Josephson array at offset charge 2/5 on the square bilayer: moment bootstrap

On the infinite square bilayer (one layer directly above the other), each site has a phase θ and an integer charge n = −i∂/∂θ. A site has 4 in-plane bonds and 1 interlayer bond. With ν = n − 2/5 and θ_ij = θ_i − θ_j,
H = ½ Σ ν_i² − 0.2 Σ_in-plane cos θ_ij − 0.1 Σ_interlayer cos θ_ij.
Bound the ground-state energy per site, e.

Bounds and proved ranges are rounded outwards (lower ends down, upper ends up). Gaps come from the rounded bounds.

A first lower bound is an uncertainty relation. Let C + iS = 0.2 Σ_in-plane exp i(θ − θ_j) + 0.1 exp i(θ − θ_interlayer) around a site, so that C² + S² ≤ 0.81. For A = ν − i(0.6)S, A†A ≥ 0 reads ν² ≥ 0.6C − 0.36S². A site's energy is at least ½ν² − ½C ≥ 0.18C² − 0.2C − 0.1458, so e ≥ −0.202. Using instead ν² ≥ 0.16 and C ≤ 0.9 gives −0.37.

Trial states give the upper bounds −0.0419 from a mean-field product with ⟨n⟩ = 0.38 and |⟨exp iθ⟩| = 0.68; −0.0465 from a product of clusters of 4 sites.

The bootstrap works with the moments of a large periodic lattice's ground state, which stays a ground state when averaged over the space group, complex conjugation and the global phase. Let 1 be a neighbour of site 0 across an in-plane bond and 2 be a neighbour across an interlayer bond, with a prime for another such neighbour, and average over the choices. Products are Weyl-ordered. Then
e = ½⟨ν²⟩ − 0.4⟨cos(θ₀ − θ₁)⟩ − 0.05⟨cos(θ₀ − θ₂)⟩.
Minimizing this under constraints that the ground state obeys gives a lower bound. For any operators O, the matrix ⟨O†O′⟩ is positive (positivity), and ⟨[H, O]⟩ = 0 (stationarity). As no O can lower the energy, the matrix G(O, O′) = ½⟨O†[H, O′] + O′†[H, O]⟩ is positive too (stability). For example,
⟨[H, ν₀ exp i(θ₀ − θ₁)]⟩ = −0.1 − 0.3⟨cos(θ₁ − θ₁′)⟩ − 0.05⟨cos(θ₁ − θ₂)⟩ − ⟨ν₀ν₁ cos(θ₀ − θ₁)⟩ + ⟨ν₀² cos(θ₀ − θ₁)⟩ + 0.1⟨cos(2θ₀ − 2θ₁)⟩ + 0.3⟨cos(2θ₀ − θ₁ − θ₁′)⟩ + 0.05⟨cos(2θ₀ − θ₁ − θ₂)⟩ = 0
⟨[H, ν₀ exp i(θ₀ − θ₂)]⟩ = −0.05 − 0.4⟨cos(θ₁ − θ₂)⟩ − ⟨ν₀ν₂ cos(θ₀ − θ₂)⟩ + ⟨ν₀² cos(θ₀ − θ₂)⟩ + 0.05⟨cos(2θ₀ − 2θ₂)⟩ + 0.4⟨cos(2θ₀ − θ₁ − θ₂)⟩ = 0
G(exp(iθ), exp(iθ)) = 1/2 + ⟨ν⟩
G(exp(−iθ), exp(−iθ)) = 1/2 − ⟨ν⟩
G(exp i(θ₀ − θ₁), exp i(θ₀ − θ₁)) = 1

The first rung is positivity for the operators 1, ν₀, and ν_j and exp ±iθ_0j for the 5 neighbours j of site 0. Later rungs add stationarity and stability, which grow with the moments in use, and these groups of operators (not counting any that the first rung has):
phases (18 operators): exp iθ within two steps
far (52 operators): ν and exp iθ_ij on bonds with an end within one step
two-step (44 operators): exp iθ_ik for two-step paths ijk that contain site 0
doubles (70 operators): exp 2iθ_ij on bonds at site 0, and exp ±i(θ_ji + θ_jk) for paths ijk that contain site 0
kicks (64 operators): exp iθ_i times 1, ν_i, ν_j or exp iθ_ij, and adjoints, on the same bonds
currents (20 operators): ν_i exp ±iθ_ij there
integers: ⟨O†N(N − 1)O′⟩ is positive for phase factors O, as N = n₀ or n₀ + n_j is a whole number
Each dual certificate is checked in interval arithmetic. Its residual is controlled by a priori bounds from ⟨ν²⟩ ≤ 1.1, which holds because e is at most the energy of n = 0.

Each row keeps the earlier constraints. Where there was a choice, the first column shows the gap that each candidate would leave, and the best was taken. Gaps to −0.0465 are relative to the best trial state's gain over the state n = 0, which is 0.08 + 0.0465 = 0.1265.
gap if added | added | moments | largest matrix | e ≥ | gap | seconds (other candidates excluded)
– | first rung | 23 | 17 | −0.1576 | 88% | 0.02
phases 88%, far 81%, two-step 67%, doubles 59%, kicks 48%, currents 48%, integers 83%, stationarity 88%, stability 88% | kicks | 85 | 32 | −0.1067 | 48% | 0.05
phases 48%, far 48%, two-step 46%, doubles 48%, currents 48%, integers 40%, stationarity 46%, stability 48% | integers | 151 | 32 | −0.0966 | 40% | 0.1
phases 40%, far 39%, two-step 39%, doubles 40%, currents 34%, stationarity 38%, stability 40% | currents | 154 | 37 | −0.0891 | 34% | 0.1
phases 34%, far 27%, two-step 26%, doubles 31%, stationarity 32%, stability 34% | two-step | 555 | 81 | −0.0788 | 26% | 0.5
phases 26%, far 23%, doubles 24%, stationarity 25%, stability 26% | far | 759 | 133 | −0.0762 | 23% | 1
phases 23%, doubles 22%, stationarity 22%, stability 23% | doubles | 1264 | 203 | −0.0744 | 22% | 4
phases 22%, stationarity 21%, stability 22% | stationarity | 1264 | 203 | −0.0732 | 21% | 4
phases 21%, stability 21% | phases | 1264 | 203 | −0.0732 | 21% | 6
– | stability | 1383 | 203 | −0.0732 | 21% | 5
The last rung has 65 stationarity equations. Its gap is 33% without currents, 32% without integers, 24% without two-step, 24% without far, 22% without doubles, 22% without stationarity and still 21% without any one of phases, stability or kicks.

Some optimal moments of the first and last rungs follow. They are uncertified, and quantities at an optimum use their unrounded values. Extremizing a moment on the last rung, with the energy held below the best trial state's, proves a range for it. A dash marks a first-rung moment that isn't in e, or a range that wasn't calculated.
moment | first rung | last rung | proved range
⟨ν⟩ | – | −0.03 | −0.21 to 0.20
⟨ν²⟩ | 0.17 | 0.32 | 0.24 to 0.43
⟨cos(θ₀ − θ₁)⟩ | 0.54 | 0.52 | 0.38 to 0.58
⟨cos(θ₀ − θ₂)⟩ | 0.529 | 0.495 | –
⟨ν₀ν₁⟩ | – | −0.051 | –
⟨cos(2θ₀ − 2θ₁)⟩ | – | 0.063 | –
The mean charge ⟨n⟩ = ⟨ν⟩ + 2/5 is strictly between 0 and 1, which excludes a Mott insulator of integer filling. In all, −0.0732 ≤ e ≤ −0.0465. Fitted to the last rung's moments, the operator A ≈ ν₀ + 0.027 − 0.26i Σ_in-plane sin θ_0j − 0.18i Σ_interlayer sin θ_0j + 0.064i Σ_in-plane sin 2θ_0j + 0.042i Σ_interlayer sin 2θ_0j has ⟨A†A⟩ = 0.024 before rounding, against 0.32 for its first term alone, so its square is a nearly tight constraint.

With kicks, integers, currents, two-step and far added, at other Josephson couplings:
factor | e ≥ | trial state's e | ⟨ν⟩
1/4 | 0.0709 | 0.0774 | −0.41 to −0.04
1/2 | 0.031 | 0.048 | −0.34 to 0.16
2 | −0.341 | −0.289 | −0.34 to 0.33
4 | −0.972 | −0.923 | −0.32 to 0.32